Moment hierarchy for the spin-2 Heisenberg model on a modulated checkerboard lattice, J = (1, 0.6, 1, 0.8)

Spins 2 sit on an infinite checkerboard lattice with a periodic pattern of couplings. Its 2D cell has four sites (A1 to A4), and A3(1,0) is A3 shifted by (1,0) cells. Each cell's twelve bonds form four classes of equivalent bonds:
class 1, J₁ = 1: A1–A2, A1–A3(1,0), A2–A4(1,0), A3–A4 (making squares)
class 2, J₂ = 0.6: A1–A4, A2–A3(1,−1) (making dimers)
class 3, J₃ = 1: A1–A2(0,1), A1–A3, A2–A4, A3–A4(0,1) (making squares)
class 4, J₄ = 0.8: A1–A4(1,1), A2–A3 (making dimers)
At these couplings classes 1 and 3 are also equivalent to each other, but only symmetries that keep each class are used.
H = Σ J Sᵢ·Sⱼ counts each bond once, with ħ = 1. Bound the ground-state energy per site, e.

Bounds and proved ranges are rounded outwards (lower ends down, upper ends up), and a tiny safety margin can shift even round values. Gaps and percentages come from the printed numbers.

Let c₁, c₂, c₃, c₄ be the means of ⟨S·S⟩ over each class. Then e = c₁ + 0.3 c₂ + c₃ + 0.4 c₄. Adding angular momenta shows −c₂ ≥ −4 on a bond, 2c₁ + 2c₃ ≥ −18 on a four-arm star (A1, A2, A3, A2(0,1), A3(1,0)) and 2c₁ + c₂ + 2c₃ + c₄ ≥ −12 on a tetrahedron (A1, A2, A3, A4). Multiplying by 0.1, 0.1 and 0.4 and summing gives e ≥ −7.0000.

Any state bounds e from above. These repeat a unit along the given cell vectors, perhaps with commuting or disjoint gates on top, so that interval arithmetic can evaluate them on the infinite lattice.
optimized unit | repeated by | e ≤
four unentangled spins | (1,0) (0,1) | −5.2 + 10⁻⁶
four spins with 12 commuting gates exp(−iθSᶻSᶻ), one a bond, in local axes | (1,0) (0,1) | −5.8257
two 6-site clusters | (1,0) (0,3) | −5.7044
two 6-site clusters joined by six 2-site gates | (1,1) (1,−2) | −5.9087

The matrix ⟨P†Q⟩ over any list of operators is positive semidefinite in every state. A ground state averaged over symmetries keeps its energy, so entries can be equated under translations and 4 point operations, and many vanish or coincide by spin symmetries and time reversal. Optimizing over the remaining entries, or moments, is a semidefinite program, whose dual certificate is verified in interval arithmetic. The list is centred on A1, with 1 included, and reach is the sum of an operator's sites' distances from the centre, in bonds. For example, with A1, A2, A4 as sites 0 to 2, the matrix's real part, summed over components, includes
P \ Q | S₀ | S₁ | S₂ | iS₀×S₁ | iS₀×S₂
S₀ | 6 | c₁ | c₂ | −c₁ | −c₂
S₁ | c₁ | 6 | c₃ | c₁ | 0
S₂ | c₂ | c₃ | 6 | 0 | c₂
iS₀×S₁ | −c₁ | c₁ | 0 | 36 − c₁ − ⟨(S₀·S₁)²⟩ | 6c₃ − Re⟨(S₀·S₁)(S₀·S₂)⟩
iS₀×S₂ | −c₂ | 0 | c₂ | 6c₃ − Re⟨(S₀·S₁)(S₀·S₂)⟩ | 36 − c₂ − ⟨(S₀·S₂)²⟩

rung | operators added (how many) | moments | e ≥ | relative gap to −5.9087 | uncertified c₁, c₂, c₃, c₄ | seconds
1 | Sᵢ to reach 1 (7) | 13 | −7.8001 | 32% | −6.00, 6.00, −6.00, 6.00 | <0.1
2 | Sᵢ to reach 2 (23) | 47 | −7.8001 | 32% | −6.00, 6.00, −6.00, 6.00 | <0.1
3 | Sᵢ·Sⱼ on bonds to reach 3 (30) | 217 | −7.8001 | 32% | −6.00, 6.00, −6.00, 6.00 | <0.1
4 | Sᵢ×Sⱼ on bonds to reach 2 (12) | 271 | −6.2285 | 5.4% | −4.33, 3.50, −4.33, 3.45 | <0.1
5 | rank-2 SᵢSⱼ on bonds to reach 2 (12) | 271 | −6.2285 | 5.4% | −4.33, 3.50, −4.33, 3.45 | <0.1
6 | products of spins two steps apart to reach 2 (75) | 1052 | −6.1693 | 4.4% | −4.26, 3.43, −4.26, 3.33 | 0.6
7 | three-spin products to reach 2 (60) | 1327 | −6.1480 | 4.0% | −4.28, 3.49, −4.28, 3.41 | 1
8 | Sᵢ to reach 4 (79); Sᵢ·Sⱼ on bonds to reach 4 (52); Sᵢ×Sⱼ on bonds to reach 4 (52); rank-2 SᵢSⱼ on bonds to reach 4 (52) | 4460 | −6.1069 | 3.4% | −4.26, 3.49, −4.26, 3.42 | 30
Rank 2 is the symmetric traceless part of the tensor product, and pairs two steps apart get all three products. Three-spin products live on connected triples, as Sᵢ(Sⱼ·Sₖ) and Sᵢ·(Sⱼ×Sₖ). The levels of a bond require −c₂ ≥ −4, but rungs 1, 2 and 3 have −6.00, −6.00 and −6.00. Rung 4 has −3.50. Here and below, a list inherits the bound of any list that it contains, where that is higher than its own solve gave.

Starting from rung 7's −6.1480, each group of operators is either dropped or extended by one shell, and the extensions' gains were used to choose rung 8:
operators | e ≥ if dropped | next reach (how many) | moments | e ≥ if extended
Sᵢ | −6.1882 | 3 (47) | 2095 | −6.1262
Sᵢ·Sⱼ on bonds | −6.1629 | 4 (52) | 1670 | −6.1462
Sᵢ×Sⱼ on bonds | −6.1840 | 3 (30) | 1707 | −6.1286
rank-2 SᵢSⱼ on bonds | −6.1480 | 3 (30) | 1707 | −6.1480
products of spins two steps apart | −6.1943 | 3 (207) | 3154 | −6.1346
three-spin products | −6.1693 | not run | – | –
Dropping products of spins two steps apart costs most, 0.0463 or 19% of that rung's gap. Of the extensions that were run, that of Sᵢ gains most, 0.0218 or 9.1% of that rung's gap.

Rung 8 raises the −7.0000 worked out above to −6.1069, with a separate certificate that isn't printed. So −6.1069 ≤ e ≤ −5.9087, which is 0.7087 to 0.9069 below the unentangled state's −5.2. Minimizing and maximizing a mean under rung 7 and e ≤ −5.9087 bounds it too.
symmetry-averaged mean | rung 8, uncertified | best trial state | proved range
c₁ | −4.261 | −4.184 | −4.832 to −2.842
c₂ | 3.488 | 3.520 | 1.903 to 3.961
c₃ | −4.261 | −4.188 | not run
c₄ | 3.422 | 3.519 | 1.184 to 3.955
S·S on A1–A4(1,0) (2 steps) | 3.485 | not run | 1.164 to 3.998
S·S on A1–A4(0,1) (2 steps) | 3.485 | not run | 1.164 to 3.998
S·S on A1–A1(1,−1) (3 steps) | 2.935 | not run | ≥ −1.085
S·S on A1–A2(0,−1) (3 steps) | −3.151 | not run | not run
S·S on A1–A1(2,0) (4 steps) | 3.125 | not run | not run

At other values of the spin S, rung 7 and a state with commuting gates, its repeating unit and angles chosen afresh for each row, give these bounds, beside the rung's uncertified means, all divided by S²:
S | e/S² ≥ | e/S² ≤ | relative gap | c₁ | c₂ | c₃ | c₄ | S·S on A1–A4(1,0)
1/2 | −2.3181 | −1.9709 | 18% | −1.33 | 0.54 | −1.33 | 0.46 | 0.60
1 | −1.7926 | −1.6214 | 11% | −1.15 | 0.74 | −1.15 | 0.69 | 0.76
3/2 | −1.6206 | −1.5105 | 7.3% | −1.09 | 0.83 | −1.09 | 0.80 | 0.83
5/2 | −1.4879 | −1.4244 | 4.5% | −1.06 | 0.90 | −1.06 | 0.88 | 0.90
3 | −1.4556 | −1.4032 | 3.7% | −1.05 | 0.91 | −1.05 | 0.91 | 0.91